Four spin-½ bosons on Haldane's sphere at 2l = 4 with V₀ and V₁ repulsion, total spin 0

N = 4 spin-½ bosons share the 5 orbitals of one Landau level on a sphere, a finite shell with l = 2. That is the value 2l = (3/2) N − 2 of Halperin's singlet ν = 2/3 state. With n_m the number of pairs of angular momentum 2l − m (spin triplets for even m, singlets otherwise), and Haldane's pseudopotentials V_m as coefficients,
H = n₀ + 0.5 n₁.
Bound the lowest energy E with total spin S = 0.

Bounds are rounded outwards (lower ones down, upper ones up), and the certificate's constant down. Gaps come from the printed numbers.

The 5 numbers n_m ≥ 0 sum to 6, of which S(S + 1)/2 + 3N(N − 2)/8 = 3 are triplets. Spread evenly over the pair states they give 2.850, the mean energy of all 50 states with S = S_z = 0. The best S = 0 vector in 29 occupation states (10 ms) gives E ≤ 1.372. Gaps to the upper bound are given as shares of the 1.478 gained below that mean.

Minimizing ⟨H⟩ over mean n_m, under conditions that every state obeys, bounds E from below. The rank-k density multipole has the square G_k = 4 + 2 Σ R_k(m) n_m ≥ 0, where the 6j symbol in R_k(m) = 5(−1)^m{2 2 4−m; 2 2 k} makes it a polynomial in x = (4 − m)(5 − m)/12 − 1: R₁ = x, R₂ = (12 x² + x − 4)/7. The spin density gives G′_k = 12 + 2 (Σ_triplet − 3 Σ_singlet) R_k n_m ≥ 0.
With G₁ alone, the minimum 1.200 has n₁ = 2.4, n₂ = 3 and n₃ = 0.6, where R₁ ≈ 0, −0.500, −0.833 and G₁ = 0.
Each row gives the bound, and the multipole that its minimum violates most (relative to its constant term), both from unrounded n_m.
conditions | E ≥ | gap | worst multipole | time
G_k, k ≤ 1 | 1.200 | 12% | all ≥ 0 | <1 ms
all G_k, G′_k | 1.200 | 12% | all ≥ 0 | <1 ms

A rounded certificate for the full linear program subtracts
0.3 G₁ − 0.2 (triplets − 3)
from H, leaving the constant −1.8000 and pair energies ≥ 0.5000. So E ≥ 6·0.5000 − 1.8000 ≥ 1.200. The best trial state's excess of 0.172 over that sits, by unrounded values, in n₄ (58%) and n₀ (42%).

In all, 1.200 ≤ E ≤ 1.372.

The mean n_m at each optimum, and the structure factor from all the unrounded n_m (uncertified):
m | x | spread evenly | linear program | best trial
0 | 0.67 | 1.80 | 0 | 0.24
1 | 0 | 2.10 | 2.40 | 2.26
2 | −0.50 | 1.00 | 3.00 | 2.43
3 | −0.83 | 0.90 | 0.60 | 0.74
4 | −1.00 | 0.20 | 0 | 0.33
G_k/4 for k = 1, …, 4, linear program: 0, 0.14, 1.43, 1.14.
Best trial: 0.00, 0.48, 1.13, 1.18.

The same conditions, spin by spin:
S | E ≥ | E ≤
0 | 1.200 | 1.372
1 | 1.000 | 1.385
2 | 0.857 | 1.286
No spin is excluded for the ground state. A Zeeman term −B S_z forces S = 2 when B > 0.286.